How much frustration a ferromagnet on a bond-depleted kagome lattice survives, J = (−1, J₂, −1)

Spins 1/2 sit on an infinite kagome lattice with 1/6 of its bonds removed. Its 2D cell has nine sites (A1 to A3, B1 to B6), and B4(0,−1) is B4 shifted by (0,−1) cells. Each cell's 15 bonds form three symmetry classes:
class 1, J₁ = −1: A1–B1, A1–B3, A2–B2, A2–B4(0,−1), A3–B5(−1,1), A3–B6 (making three-site paths)
class 2, J₂ > 0: A1–A2(1,0), A1–A3(1,0), A2–A3 (making triangles)
class 3, J₃ = −1: B1–B2, B1–B5, B2–B5, B3–B4, B3–B6, B4–B6 (making triangles)
H = Σ J Sᵢ·Sⱼ counts each bond once, with ħ = 1. Bound J₂*, the largest J₂ at which the fully polarized state is a ground state.

Bounds are rounded outwards (lower ones down, upper ones up), and a tiny safety margin can shift even round values. Gaps and percentages come from the printed bounds.

Let p₁, p₂, p₃ average the singlet projector Π = 1/4 − S·S by class. A cell's energy exceeds the polarized state's by 6p₁ − 3J₂p₂ + 6p₃. Three spins obey aΠ₁₂ + bΠ₂₃ ≥ Π₁₃/(1/a + 1/b) for a, b > 0, like conductances in series. The path A1–B1–B5–A3(1,−1)–B6(1,−1)–B4(1,−1)–A2(1,0) spans a class-2 bond. Sharing each ferromagnetic coupling among that path's symmetry copies gives 1/2 to each of its four class-1 bonds and 1 to each of its two class-3 bonds. So J₂* ≥ 1/(4 × 2 + 2 × 1) = 1/10.

To test magnons of long wavelength, tilt the spins by small angles proportional to u = 0, 4, −4, 3, 4, 0, 1, 5, −1 on A1, A2, A3, B1, B2, B3, B4, B5, B6, growing by 12 and 0 per cell along the axes. A bond's Π is then proportional to (Δu)², and by class Σ(Δu)² is 4 × 3² = 36, 2 × 8² + 16² = 384 and 4 × 1² + 2 × 2² = 12. So J₂* ≤ (36 + 12)/384 = 1/8 = 0.125.

A search for compact bound states of two, three or four magnons found none that beats one magnon.

Spread the coefficients of 6p₁ − 3J₂p₂ + 6p₃ over a cluster to make an operator W, perhaps with added terms whose weights cancel over equivalent places. If W ≥ 0, then summing its symmetry copies shows that no state lies below the polarized one, so J₂* ≥ J₂. Here are three of 10 clusters tried with tuned weights, each the best trade-off of bound and simplicity in its size range:
I, A1 with two of its four neighbours and four further sites: A1, B1, B3, B2, B6, A2, A3
II, a 7-site ring with two of its seven neighbours and two further sites: A1, B1, B2, A2, A3, B6, B3, B4(0,−1), B5(−1,1), B3(0,−1), B1(−1,1)
III, a 7-site ring with four of its seven neighbours and two further sites: A1, B1, B2, A2, A3, B6, B3, B4, B5, B4(0,−1), B5(−1,1), B3(0,−1), B1(−1,1)
The table has the best J₂ at which a search by Newton's method certified each, to 0.001, with the number of free weights in brackets.
cluster | sites | equal weights | tuned weights | added pair terms | added four-site terms | gap relative to 0.125 | seconds
I | 7 | 0.099 | 0.099 (1) | none free | none free | 21% | 0.1
II | 11 | 0.062 | 0.099 (3) | 0.099 (6) | 0.099 (9) | 21% | 2
III | 13 | 0.057 | 0.099 (5) | 0.120 (14) | not run | 4.0% | 10

At J₂ = 0.099, number the sites of I from 1 to 7 and share out these weights evenly:
Π, class 1, total 6: 3 over 1–2, 1–3; 3 over 4–6, 5–7
Π, class 2, total −0.297: −0.297 over 6–7
Π, class 3, total 6: 6 over 2–4, 3–5
Interval Cholesky factorization proves W ≥ 0.0019 outside the polarized multiplet, where it vanishes, so J₂* ≥ 0.099.

The best lower bound is the table's entry for III with added pair terms, whose certificate isn't printed. So 0.120 ≤ J₂* ≤ 0.125. Cluster III closes 80% of the distance from 0.1 to 0.125. No state tried beats the single magnon's 0.125, but the bounds leave room for one.